A particle in a convex pentagon

The vertices are A(1, 0), B(3, 1), C(1, 3), D(0, 2) and E(0, 1). Bound the lowest eigenvalue λ of the continuum −∇² with hard walls.

Bounds are rounded outwards (lower ones down, upper ones up), and mean energies are rounded up. Gaps and errors come from the printed bounds.

Each side has a linear function d that vanishes on it, and a point's distance from it is d/|∇d|.

side | function | length | value at (1, 3/2) | length/distance
AB | d₁ = 2y + 1 − x | √5 | 3 | 5/3
BC | d₂ = 4 − x − y | 2√2 | 3/2 | 8/3
CD | d₃ = x + 2 − y | √2 | 3/2 | 4/3
DE | d₄ = x | 1 | 1 | 1
EA | d₅ = x + y − 1 | √2 | 3/2 | 4/3

The area is S = 5, the perimeter P = 8.8929, and the last column adds up to Q = 8.0000. As d₂ + d₅ = 3, the inradius is R ≤ 3/(√2 + √2) ≤ 1.061. With j = 2.4048255… the first zero of J₀, the classical inequalities for convex regions give:

name | inequality | bound
Hersch | λ ≥ (π/2R)² | 2.191
Makai | λ ≥ (πP/4S)² | 1.951
Faber–Krahn | λ ≥ πj²/S | 3.633
Pólya–Szegő | λ ≤ j²Q/2S | 4.627
Pólya | λ ≤ (πP/2S)² | 7.806

Next, |∇ψ|² = (1/13)(2∂xψ − 3∂yψ)² + (1/13)(3∂xψ + 2∂yψ)². The longest chords in these directions are (3/4)×(2, −3) (between C and (5/2, 3/4)) and (3/5)×(3, 2) (between E and (9/5, 11/5)). On a chord t×v, the squared derivative along v costs at least π²/t², so λ ≥ π²(16/117 + 25/117) ≥ 3.458.

Barta's bound is the infimum of −∇²φ/φ for a positive φ. With φ = d₁^0.8 d₂ d₃^0.8 d₄^0.3 d₅^0.7 that ratio is

0.8/d₁² + 0.32/d₃² + 0.21/d₄² + 0.42/d₅² + 1.6/(d₁d₂) + 3.84/(d₁d₃) + 0.48/(d₁d₄) − 1.12/(d₁d₅) + 0.6/(d₂d₄) + 2.8/(d₂d₅) − 0.48/(d₃d₄) − 0.42/(d₄d₅).

Exact Bernstein coefficients on 15 triangles show it to be at least 2.77. At (1, 1.4), where d = (2.8, 1.6, 1.6, 1, 1.4), it is 2.776. This bound is below Faber–Krahn's.

Crouzeix–Raviart elements prove λ₂ ≥ 8.95, so Temple's bound is mean − variance/(8.95 − mean). The trial states are d₁d₂d₃d₄d₅ times a polynomial. The mean energy and variance below belong to the polynomial that is best for Temple, and Rayleigh's upper bound has its own.

degree | terms | mean | variance | Temple | Rayleigh | gap/Rayleigh | time
0 | 1 | 5.253 | 19.13 | 0.078 | 5.253 | 99% | 6 ms
1 | 3 | 4.241 | 3.32 | 3.535 | 4.174 | 15% | 7 ms
2 | 6 | 4.4793 | 3.52 | 3.691 | 4.051 | 8.9% | 9 ms
4 | 15 | 5.046 | 4.597 | 3.868 | 3.999 | 3.3% | 10 ms
6 | 28 | 5.018 | 4.398 | 3.899 | 3.986 | 2.2% | 20 ms
8 | 45 | 4.960 | 4.17 | 3.914 | 3.9822 | 1.7% | 40 ms

Lehmann–Goerisch with 441 quintic finite-element functions gives 3.979921 ≤ λ ≤ 3.979930. Measured from the latter, Temple's error at degree 8 is about 29 times Rayleigh's. At E, with 135.0°, ψ grows as r^1.33, but these polynomials as r².